A wire network of seven cells at flux 2/5 per square

· 1 · ·
· 2 3 4
5 6 7 ·

Equal digits mark the unit squares of one cell, and thin wires follow the cells' outlines. With f = 2/5 flux quanta per square, bound the lowest eigenvalue λ of (−i d/ds − a)², where a is the vector potential along a wire and junctions are Kirchhoff. In a superconductor, λ sets the Little–Parks shift of Tc.

Bounds are rounded outwards (lower ones down, upper ones up). Percentages come from the printed bounds.

From the picture's lower left corner, the junctions are at A(1, 2), B(2, 2), C(3, 2), D(1, 1), E(2, 1), F(3, 1), G(1, 0), H(2, 0). A ring of length P whose flux is δ from an integer costs at least (2πδ/P)². Share out each wire's kinetic energy among rings:

cells enclosed | wires | P | flux | level | share | share×level ≥
1 | AB AB′ | 4 | 2/5 | π²/25 | 1/2 | 0.197
2 | AB AD BE DE | 4 | 2/5 | π²/25 | 1/2 | 0.197
3 | BC BE CF EF | 4 | 2/5 | π²/25 | 1/2 | 0.197
4 | CF CF′ | 4 | 2/5 | π²/25 | 1/2 | 0.197
5 | DG DG′ | 4 | 2/5 | π²/25 | 1/2 | 0.197
6 | DE DG EH GH | 4 | 2/5 | π²/25 | 1/2 | 0.197
7 | EF EH FH | 4 | 2/5 | π²/25 | 1/2 | 0.197
1, 2, 3, 4, 5, 6, 7 | AB′ AD BC CF′ DG′ FH GH | 14 | 14/5 | π²/1225 | 1/2 | 0.004

No wire's shares may exceed 1 in all, and each wire collects share×level from every ring through it. The phase θ is for later.

wire | cells beside it | ℓ | θ = 2πf∫x dy | share used | cost per probability
AB | 1, 2 | 1 | 0 | 1 | 0.197 + 0.197 = 0.394
AB′ | 1 | 3 | −4π/5 | 1 | 0.197 + 0.004 = 0.201
AD | 2 | 1 | −4π/5 | 1 | 0.197 + 0.004 = 0.201
BC | 3 | 1 | 0 | 1 | 0.197 + 0.004 = 0.201
BE | 2, 3 | 1 | −8π/5 | 1 | 0.197 + 0.197 = 0.394
CF | 3, 4 | 1 | −12π/5 | 1 | 0.197 + 0.197 = 0.394
CF′ | 4 | 3 | −16π/5 | 1 | 0.197 + 0.004 = 0.201
DE | 2, 6 | 1 | 0 | 1 | 0.197 + 0.197 = 0.394
DG | 5, 6 | 1 | −4π/5 | 1 | 0.197 + 0.197 = 0.394
DG′ | 5 | 3 | 0 | 1 | 0.197 + 0.004 = 0.201
EF | 3, 7 | 1 | 0 | 1 | 0.197 + 0.197 = 0.394
EH | 6, 7 | 1 | −8π/5 | 1 | 0.197 + 0.197 = 0.394
FH | 7 | 2 | −12π/5 | 1 | 0.197 + 0.004 = 0.201
GH | 6 | 1 | 0 | 1 | 0.197 + 0.004 = 0.201

The cheapest wire bounds the whole, so λ ≥ 0.201, set by AB′, AD, BC, CF′, DG′, FH and GH. From above, London's trial state has constant modulus. If its phase winds (0, 0, 1, 0, 0, 1, 0) times around the cells, its loop currents 2πj obey Kirchhoff's equations, with lengths as resistances and winding − flux as the source:

4j₁ − j₂ = −2/5
−j₁ + 4j₂ − j₃ − j₆ = −2/5
−j₂ + 4j₃ − j₄ − j₇ = 1 − 2/5
−j₃ + 4j₄ = −2/5
4j₅ − j₆ = −2/5
−j₂ − j₅ + 4j₆ − j₇ = 1 − 2/5
−j₃ − j₆ + 4j₇ = −2/5

Thus j ≈ (−0.12025, −0.08098, 0.09816, −0.07546, −0.07546, 0.09816, −0.05092), and Σj×(right side) ≈ 0.27902. Times 4π², over the total length 21, this gives λ ≤ 0.5246. The windings (1, 0, 1, 0, 0, 1, 0) give the next-lowest value, 0.5799.

Solving on each wire gives an exact count. The levels below k² number Σ⌊kℓ/π⌋ plus the negative pivots of the Hermitian matrix with diagonal Σ cot kℓ and off-diagonals −Σexp(iθ)/sin kℓ.

Here every kℓ is below π, so only the pivots count.

k | pivots, A to H | count
0.6628 | 2.12, 2.95, 1.22, 1.82, 3.11, 1.15, 1.41, 0.0012 | 0
0.6629 | 2.12, 2.94, 1.22, 1.82, 3.11, 1.15, 1.41, −0.0020 | 1

The count gives 0.43930 ≤ λ ≤ 0.43944. The rings reach 46% of that upper bound, and London's exceeds it by 19%.

The three methods at this and other fields:

flux f | rings' bound, best shares | λ | London's bound | windings
1/16 | 0.0173 | 0.0284 to 0.0285 | 0.0286 | (0, 0, 0, 0, 0, 0, 0)
1/8 | 0.0691 | 0.112 to 0.113 | 0.115 | (0, 0, 0, 0, 0, 0, 0)
3/16 | 0.107 | 0.235 to 0.236 | 0.258 | (0, 0, 0, 0, 0, 0, 0)
1/4 | 0.181 | 0.296 to 0.297 | 0.406 | (0, 1, 0, 0, 0, 0, 0)
3/8 | 0.187 | 0.416 to 0.417 | 0.510 | (0, 0, 1, 0, 0, 1, 0)
2/5 | 0.201 | 0.43930 to 0.43944 | 0.525 | (0, 0, 1, 0, 0, 1, 0)
1/2 | 0.333 | 0.516 to 0.517 | 0.572 | (0, 1, 0, 1, 1, 0, 1)